Ground-state phase diagram of the Ising model on the tetragonal lattice of chains

The infinite tetragonal lattice of chains consists of the integer points (x, y, z), with metric R² = 3x² + 3y² + z². Each site has a spin σ = ±1, and H = Σ J σᵢσⱼ − Σ h σᵢ, counting each pair once, with couplings labelled by symmetry class.

class | R² | example | pairs per site
1 | 1 | (0,0,0) to (0,0,1) | 1
2 | 3 | (0,0,0) to (1,0,0) | 2
5 | 7 | (0,0,0) to (1,0,2), Δz = ±2 | 4

Bound the ground-state energy per site, E₀, for all real J₁, J₂, J₅ and h.

With spatial averages M = ⟨σ⟩ and C = ⟨σᵢσⱼ⟩, the energy per site is E = −hM + J₁C₁ + 2J₂C₂ + 4J₅C₅. An inequality that holds in every state of a small cluster can be averaged over all the cluster's symmetry images. That makes it a linear constraint on these moments in any configuration, periodic or not. Below, a, b, c, … are the values on a cluster's sites, in order, and brackets give the classes of their pairs. A star marks the image under reversal of all spins.

On the pair a (0,0,0), b (1,0,2) [in class 5], L₁ = ⟨(1−a)(1−b)⟩ = 1 − 2M + C₅ ≥ 0.
On (0,0,0), (1,0,0) [in class 2], L₂ = ⟨(1−a)(1−b)⟩ = 1 − 2M + C₂ ≥ 0.
On (0,0,0), (0,0,1) [in class 1], L₃ = ⟨(1−a)(1−b)⟩ = 1 − 2M + C₁ ≥ 0.
On the 4-site cluster a (0,0,2), b (0,0,1), c (0,0,0), d (1,0,0) [ab, bc in class 1; cd in 2; da in 5], one of a = b, b = c, c = d, d ≠ a must fail. Their failure rates obey 2(1 − C₁)/2 + (1 − C₂)/2 + (1 + C₅)/2 ≥ 1, or L₄ = 2 − 2C₁ − C₂ + C₅ ≥ 0.
On a (0,0,0), b (0,0,1), c (0,0,2), d (1,0,0) [ab, bc in 1; da in 2; cd in 5], one of a = b, b = c, c = d, d ≠ a must fail. Their failure rates obey 2(1 − C₁)/2 + (1 − C₅)/2 + (1 + C₂)/2 ≥ 1, or L₅ = 2 − 2C₁ + C₂ − C₅ ≥ 0.
On a (0,0,0), b (1,0,0), c (0,0,2), d (0,0,1) [cd, da in 1; ab in 2; bc in 5], one of a = b, b ≠ c, c ≠ d, d ≠ a must fail. Their failure rates obey (1 − C₂)/2 + (1 + C₅)/2 + 2(1 + C₁)/2 ≥ 1, or L₆ = 2 + 2C₁ − C₂ + C₅ ≥ 0.
On a (0,0,0), b (1,0,0), c (0,0,1), d (1,0,1), e (0,0,2), add these lines, whose means follow the arrows:
  −(a + b + c + d) → −4M
  2ce + ac + bd → 4C₁
  ab + cd → 2C₂
  −2be → −2C₅
  ad − bc → 0, in a further class 3, with R² = 4
Over 2⁵ states the least sum is −4, so L₇ = 2 − 2M + 2C₁ + C₂ − C₅ ≥ 0.

These and their starred images, with the obvious 1 − C₂ ≥ 0 and 1 − C₅ ≥ 0, enclose a polytope with 11 vertices, listed here up to reversal. As E is linear, its least value at a vertex bounds E₀ from below.

vertex | k with Lₖ = 0 | M | C₁ | C₂ | C₅ | E
I | 1, 2, 3, 4, 5 | 1 | 1 | 1 | 1 | J₁ + 2J₂ + 4J₅ − h
II | 1, 1*, 2, 2*, 4, 5 | 0 | 1 | −1 | −1 | J₁ − 2J₂ − 4J₅
III | 3, 3*, 6, 7, 7* | 0 | −1 | 1 | 1 | 2J₂ + 4J₅ − J₁
IV | 1, 1*, 2, 2*, 3, 3*, 6, 7, 7* | 0 | −1 | −1 | −1 | −J₁ − 2J₂ − 4J₅
V | 1, 3, 6 | 1/3 | −1/3 | 1 | −1/3 | (6J₂ − J₁ − 4J₅ − h)/3
VI | 2, 3, 7 | 1/2 | 0 | 0 | 1 | (8J₅ − h)/2
VII | 1, 1*, 4, 6 | 0 | 0 | 1 | −1 | 2J₂ − 4J₅
VIII | 2, 2*, 5, 7, 7* | 0 | 0 | −1 | 1 | 4J₅ − 2J₂

Periodic structures realize these:
I: σ = +1 everywhere.
II: σ = −1 only where x + y ≡ 0 mod 2 (2-site cell).
III: σ = −1 only where z ≡ 0 mod 2 (2-site cell).
IV: σ = −1 only where x + y + z ≡ 0 mod 2 (2-site cell).
V: σ = −1 only where z ≡ 0 mod 3 (3-site cell).
VI: σ = −1 only where 2x + 2y + z ≡ 0 mod 4 (4-site cell).
VII: σ = −1 only where z ≡ 0, 1 mod 4 (4-site cell).
VIII: σ = −1 only where 2x + 2y + z ≡ 0, 1 mod 4 (4-site cell).

As all 11 are realized, the bound is always exact. A realized vertex is a ground state wherever no adjacent vertex (in brackets) is lower, for example:
VI: 2J₁ + 4J₂ ≥ h (I), 4J₂ + h ≥ 2J₁ (III), h ≥ 2J₁ + 4J₂ + 16J₅ (IV), h ≥ 4J₂ (VIII).
VII: J₁ + 8J₅ ≥ h (I), J₁ + 8J₅ + h ≥ 0 (I*), J₁ ≥ 4J₂ (II), J₁ + 4J₂ ≤ 0 (IV), 8J₅ ≥ J₁ + h (V), 8J₅ + h ≥ J₁ (V*).
VIII: J₁ + 4J₂ ≥ h (I), J₁ + 4J₂ + h ≥ 0 (I*), J₁ ≥ 8J₅ (II), 4J₂ ≥ J₁ (III), J₁ + 8J₅ ≤ 0 (IV), 4J₂ ≥ h (VI), 4J₂ + h ≥ 0 (VI*).

The last table starts from the box in which each moment has its own range, and admits the Lₖ by cluster size. It counts the region's vertices and those that a structure realizes. The searches whose results were kept took 0.04 s, with candidate clusters and inequalities already listed.

inequalities | vertices | realized | relative volume
none | 16 | 2 | 5.24
up to 2 sites | 9 | 5 | 1.31
up to 4 sites | 10 | 9 | 1.05
up to 5 sites | 11 | 11 | 1.00